A ground-state bootstrap for a spin-½ chain with YXY, XZ, ZX and YY terms

Each site n ∈ ℤ has a spin ½, with Pauli matrices Xₙ, Yₙ, Zₙ, and

H = Σₙ [−YₙXₙ₊₁Yₙ₊₂ − 1.5 (XₙZₙ₊₁ + ZₙXₙ₊₁) + 0.75 YₙYₙ₊₁].

Without a trial state, bound ⟨XₙZₙ₊₁⟩ and the energy per site, e, in every translation-invariant ground state.

Bounds are rounded outwards (lower ones down, upper ones up). Widths and percentages come from the printed bounds.

A ground state is stationary and no local operator A can lower its energy, so ⟨[H, A]⟩ = 0 and ⟨A†[H, A]⟩ ≥ 0. Here

[H, Xₙ] = 2i(−1.5Xₙ₋₁Yₙ − 0.75Yₙ₋₁Zₙ − 1.5YₙXₙ₊₁ − 0.75ZₙYₙ₊₁ + Yₙ₋₂Xₙ₋₁Zₙ + ZₙXₙ₊₁Yₙ₊₂),
[H, Yₙ] = 2i(1.5Xₙ₋₁Xₙ − 1.5Zₙ₋₁Zₙ + 1.5XₙXₙ₊₁ − 1.5ZₙZₙ₊₁ − Yₙ₋₁ZₙYₙ₊₁),
[H, Zₙ] = 2i(0.75Yₙ₋₁Xₙ + 1.5Zₙ₋₁Yₙ + 0.75XₙYₙ₊₁ + 1.5YₙZₙ₊₁ − Yₙ₋₂Xₙ₋₁Xₙ + Yₙ₋₁YₙYₙ₊₁ − XₙXₙ₊₁Yₙ₊₂).

A semidefinite program over locally translation-invariant density matrices on four spins gives only ⟨XₙZₙ₊₁⟩ ≥ −0.708. Each line adds one equation, or the real part of one inequality, rescaled and with its strings translated to the origin. It was picked for its gain and brevity, from up to 12 violated ones tried at that step. Its value at the previous optimum and the program's new bound follow.
- A = X₂ + 3iX₁Y₂: ⟨84X₁Z₂ − 30Y₁Y₂ + 39Z₁X₂ − 18X₁X₃ + 22Y₁X₂Y₃⟩ ≥ 18 (was −59.40), and now ⟨XₙZₙ₊₁⟩ ≥ −0.402.
- A = X₂ + 2iX₁Y₂ − iY₁Z₂: ⟨42X₁Z₂ − 6Y₁Y₂ + 18Z₁X₂ + 3Y₁Y₃ + 12Z₁Z₃ + 16Y₁X₂Y₃ − 4Y₁X₃Y₄⟩ ≥ 9 (was 2.14), and now ⟨XₙZₙ₊₁⟩ ≥ −0.335.
- A = Y₁Z₂: ⟨3X₁ − 6Z₁ + 4Y₁Y₂ + 6X₁X₂Z₃ + 3Y₁X₂Y₃ + 6Y₁Y₂Z₃ − 6Z₁Z₂Z₃ − 4Y₁X₂X₃Y₄⟩ = 0 (was −3.01), and now ⟨XₙZₙ₊₁⟩ ≥ −0.313.
- A = Z₁Y₂: ⟨3X₁ − 6Z₁ + 4Y₁Y₂ + 3Y₁X₂Y₃ + 6Z₁X₂X₃ + 6Z₁Y₂Y₃ − 6Z₁Z₂Z₃ − 4Y₁X₂X₃Y₄⟩ = 0 (was 3.57), and now ⟨XₙZₙ₊₁⟩ ≥ −0.279.

Starting afresh from e ≤ 2.622:
- A = 2Y₂ − iX₁X₂ + iZ₁Z₂: ⟨21X₁Z₂ − 15Y₁Y₂ + 21Z₁X₂ − 6X₁X₃ − 3Y₁Y₃ − 6Z₁Z₃ + 10Y₁X₂Y₃ + 4Z₁Y₂Y₃ + 2Y₁X₂Y₄ + 2Y₁X₃Y₄⟩ ≥ 12 (was −44.64), and now e ≤ 0.188.
- A = Y₁Y₂ + Z₁X₂: ⟨6X₁Z₂ − 3Y₁Y₂ + 12Z₁X₂ + 6X₁X₃ + 6Z₁Z₃ + 10Y₁X₂Y₃ − 4Z₁Y₂Y₃⟩ ≥ 0 (was −13.45), and now e ≤ −0.291.
- A = X₂ + iX₁Y₂ − iY₁Z₂: ⟨18X₁Z₂ − 3Y₁Y₂ + 6Z₁X₂ + 3Y₁Y₃ + 6Z₁Z₃ + 10Y₁X₂Y₃ − 4Y₁X₃Y₄⟩ ≥ 3 (was −10.36), and now e ≤ −0.464.
No short condition was found that clearly improves ⟨XₙZₙ₊₁⟩ ≤ 0.708.

The state may be averaged over complex conjugation and over the Pauli strings that commute with H, which settles many equations. With the remaining ones that fit the window (for single strings A within it), and the inequalities of all A on k adjacent spins, the bounds are as follows. Widths are those of e, relative to the estimate |e| ≈ 1.86718 from the trial state below.

spins | k | equations | ⟨XₙZₙ₊₁⟩ | e | width / |e| | time
3 | 1 | 1 | −0.708 to 0.708 | −2.353 to 0.152 | 134% | 0.07 s
4 | 2 | 6 | −0.236 to 0.707 | −2.014 to −0.730 | 69% | 0.1 s
5 | 3 | 28 | 0.046 to 0.642 | −1.927 to −1.156 | 41% | 2 s
6 | 3 | 120 | 0.108 to 0.618 | −1.883 to −1.180 | 38% | 28 s

A matrix-product state of bond dimension 32 has ⟨XₙZₙ₊₁⟩ = 0.5767 and proves e ≤ −1.86718. On five spins:

conditions | ⟨XₙZₙ₊₁⟩
equations only | −0.650 to 0.645
equations, k = 1 | −0.548 to 0.645
equations, k = 2 | −0.163 to 0.645
equations, k = 3 | 0.046 to 0.642
e ≤ −1.86718 only | 0.433 to 0.628
equations, k = 3, e ≤ −1.86718 | 0.471 to 0.610

The interval from commutators, of width 0.596, is 3.1 times wider than the one from the trial energy, of width 0.195. On five spins positivity alone gives e ≥ −1.927, and commutators add nothing to these digits. Without a trial state, the best bounds are 0.108 ≤ ⟨XₙZₙ₊₁⟩ ≤ 0.618 and −1.883 ≤ e ≤ −1.180. They come from the first table's row for six spins. The programs' certificates are not printed.